Order of two Bloch levels at Γ in a square lattice with plane group p4mm

A particle in the infinite continuum has H = −∇² + V, with

V = 0.5 C₁ − 0.2 C₂ − 0.4 C₃
C₁ = cos x cos y
C₂ = cos 2x cos y + cos x cos 2y
C₃ = cos 2x cos 2y

Lengths are in units of a/2π and energies of (2πħ/a)²/2m, for a square of side a. Reciprocal vectors G = (h, j) have integer entries, and |G|² = h² + j².

At Bloch vector k = (0, 0), sector A is even under (x, y) → (x, −y), and odd under (−x, y). Sector B is even under (−x, y), and odd under (−y, −x). Bound their lowest levels, E_A and E_B, and Δ = E_B − E_A.

Bounds are rounded outwards (lower ones down, upper ones up). Percentages and bounds on Δ come from the printed numbers.

Term by term V ≥ −(0.5×1 + 0.2×2 + 0.4×1) = −1.3, and subdividing the cell proves V ≥ v = −0.901.

Sector A has symmetrized waves of kinetic energy 1, 2, 4, …, of which 14 are needed.

function | kinetic energy t | mean square
f₁ = sin x | 1 | 1/2
f₂ = sin x cos y | 2 | 1/4
f₃ = sin 2x cos y | 5 | 1/4
f₄ = sin x cos 2y | 5 | 1/4
f₅ = sin 2x cos 2y | 8 | 1/4
f₆ = sin 3x | 9 | 1/2
f₇ = sin 3x cos y | 10 | 1/4
f₈ = sin x cos 3y | 10 | 1/4
f₉ = sin 3x cos 2y | 13 | 1/4
f₁₀ = sin 4x | 16 | 1/2
f₁₁ = sin 4x cos y | 17 | 1/4
f₁₂ = sin 3x cos 3y | 18 | 1/4
f₁₃ = sin 4x cos 2y | 20 | 1/4
f₁₄ = sin 4x cos 3y | 25 | 1/4

C₁f₁ = (1/2) f₃
C₂f₁ = −(1/2) f₂ + (1/2) f₅ + (1/2) f₇
C₃f₁ = −(1/2) f₄ + (1/2) f₉
Vf₁ = 0.1 f₂ + 0.25 f₃ + 0.2 f₄ − 0.1 f₅ − 0.1 f₇ − 0.2 f₉
C₁f₃ = (1/4) f₁ + (1/4) f₄ + (1/4) f₆ + (1/4) f₉
C₂f₃ = (1/4) f₂ + (1/4) f₇ + (1/4) f₈ + (1/4) f₁₀ + (1/4) f₁₂ + (1/4) f₁₃
C₃f₃ = (1/4) f₁₁ + (1/4) f₁₄
Vf₃ = 0.125 f₁ − 0.05 f₂ + 0.125 f₄ + 0.125 f₆ − 0.05 f₇ − 0.05 f₈ + 0.125 f₉ − 0.05 f₁₀ − 0.1 f₁₁ − 0.05 f₁₂ − 0.05 f₁₃ − 0.1 f₁₄

So f₁ has energy θ = 1, and squared couplings (after normalization) w₂ = 0.1²/2 = 0.005, w₃ = 0.25²/2 = 0.03125, w₄ = 0.2²/2 = 0.02, w₅ = 0.1²/2 = 0.005, w₇ = 0.1²/2 = 0.005 and w₉ = 0.2²/2 = 0.02. Orthogonal to f₁ and f₃, H ≥ t + v ≥ 2 − 0.901 = 1.099. So E = 0.9478 is a lower bound if the Schur complement of H − E on f₁ and f₃ is nonnegative. Each other function lowers that by at most the product of its couplings over t + v − E, which leaves 1/2 × [[a, b], [b, c]], with
a = 0.0522 − 0.005/0.1512 − 0.02/3.1512 − 0.005/6.1512 − 0.005/8.1512 − 0.02/11.1512 ≥ 0.00956
c = 2.0261 − 0.00125/0.1512 − 0.0078125/3.1512 − 0.015625/7.1512 − 0.0025/8.1512 − 0.0078125/11.1512 − 0.0025/14.1512 − 0.005/15.1512 − 0.00125/16.1512 − 0.00125/18.1512 − 0.005/23.1512 ≥ 2.01129
|b| = |0.125 + 0.0025/0.1512 − 0.0125/3.1512 − 0.0025/8.1512 + 0.0125/11.1512| ≤ 0.13839
As a > 0 and ac ≥ b², E_A ≥ 0.9478. From above, f₁ + u f₃ has energy (1 + 0.25 u + 2.5 u²)/(1 + 0.5 u²), and u = −0.062 gives E_A ≤ 0.9923.

Sector B starts at t = 1, 4, 5, …, of which ten are needed.

function | t | mean square
g₁ = cos x − cos y | 1 | 1
g₂ = cos 2x − cos 2y | 4 | 1
g₃ = cos 2x cos y − cos x cos 2y | 5 | 1/2
g₄ = cos 3x − cos 3y | 9 | 1
g₅ = cos 3x cos y − cos x cos 3y | 10 | 1/2
g₆ = cos 3x cos 2y − cos 2x cos 3y | 13 | 1/2
g₇ = cos 4x − cos 4y | 16 | 1
g₈ = cos 4x cos y − cos x cos 4y | 17 | 1/2
g₉ = cos 4x cos 2y − cos 2x cos 4y | 20 | 1/2
g₁₀ = cos 4x cos 3y − cos 3x cos 4y | 25 | 1/2

C₁g₁ = −(1/2) g₁ + (1/2) g₃
C₂g₁ = −(1/2) g₂ + (1/2) g₅
C₃g₁ = −(1/2) g₃ + (1/2) g₆
Vg₁ = −0.25 g₁ + 0.1 g₂ + 0.45 g₃ − 0.1 g₅ − 0.2 g₆
C₁g₃ = (1/4) g₁ − (1/4) g₃ + (1/4) g₄ + (1/4) g₆
C₂g₃ = −(1/4) g₂ + (1/4) g₇ + (1/4) g₉
C₃g₃ = −(1/4) g₁ − (1/4) g₄ + (1/4) g₈ + (1/4) g₁₀
Vg₃ = 0.225 g₁ + 0.05 g₂ − 0.125 g₃ + 0.225 g₄ + 0.125 g₆ − 0.05 g₇ − 0.1 g₈ − 0.05 g₉ − 0.1 g₁₀

Here θ = 1 − 0.25 = 0.75, and w₂ = 0.1² = 0.01, w₃ = 0.45²/2 = 0.10125, w₅ = 0.1²/2 = 0.005 and w₆ = 0.2²/2 = 0.02. Keeping g₁ and g₃, with E = 0.7191 below 4 − 0.901:
a = 0.0309 − 0.01/2.3799 − 0.005/8.3799 − 0.02/11.3799 ≥ 0.02434
c = 2.07795 − 0.0025/2.3799 − 0.050625/7.3799 − 0.0078125/11.3799 − 0.0025/14.3799 − 0.005/15.3799 − 0.00125/18.3799 − 0.005/23.3799 ≥ 2.06857
|b| = |0.225 − 0.005/2.3799 + 0.0125/11.3799| ≤ 0.224
As a > 0 and ac ≥ b², E_B ≥ 0.7191. From above, g₁ + u g₃ has energy (0.75 + 0.45 u + 2.4375 u²)/(1 + 0.5 u²), and u = −0.11 gives E_B ≤ 0.7257.

So far −0.2732 ≤ Δ ≤ −0.2221, which already puts B lower. Now let P project on a sector's n functions of least kinetic energy, listed above or not. Ritz's upper bound ignores the rest. Schur's lower bound keeps the couplings to them, but lowers V to −0.901 among them. Aronszajn's lowers W = V + 0.901 ≥ 0 to WP(PWP)⁻¹PW, and also bounds the second level, which Temple's inequality needs.

sector | n | Ritz (upper) | Schur | Aronszajn | Temple | (upper − best lower)/splitting | time
A | 1 | 1.000 | 0.947 | 0.949 | 0.362 | 20% | 3 ms
A | 3 | 0.996 | 0.975 | 0.976 | 0.920 | 7.7% | 3 ms
A | 7 | 0.9822 | 0.9798 | 0.9799 | 0.9601 | 0.89% | 3 ms
A | 17 | 0.9800709 | 0.9800689 | 0.9800689 | 0.9800301 | 0.00077% | 3 ms
B | 1 | 0.750 | 0.713 | 0.715 | 0.692 | 13% | 3 ms
B | 3 | 0.7231 | 0.7203 | 0.7203 | 0.7147 | 1.1% | 3 ms
B | 7 | 0.720557 | 0.720538 | 0.720538 | 0.720462 | 0.0073% | 3 ms
B | 16 | 0.72053921 | 0.72053916 | 0.72053916 | 0.72053875 | 1.9×10⁻⁵% | 3 ms

Hence −0.25953174 ≤ Δ ≤ −0.25952969, and B is lower. Among all the levels at this k (uncertified), E_A is shared by bands 3 and 4 and E_B is band 2.

First-order perturbation theory gives Δ = −0.25. Second order gives 1 − 0.005/1 − 0.05125/4 − 0.005/7 − 0.005/9 − 0.02/12 ≈ 0.97925 for A, which is provably too low, by about 0.32% of |Δ|. For B it gives 0.75 − 0.01/3 − 0.10125/4 − 0.005/9 − 0.02/12 ≈ 0.71913, which is provably too low, by about 0.54% of |Δ|.

Against E_A ≈ 0.980069 (from a more precise calculation), at n = 7 the Ritz value, 0.982172, is 0.002103 too high and the Schur bound, 0.979891, is 0.000178 too low. The omitted part of the state has mean kinetic energy 12 and mean potential −0.02 (uncertified), where the bound assumes −0.901. Giving every omitted function the least of their kinetic energies, 10, makes the Schur bound 0.979195, which multiplies its error by 4.9. Using the floor −1.3 instead makes the Schur bound 0.979800, which multiplies its error by 1.5.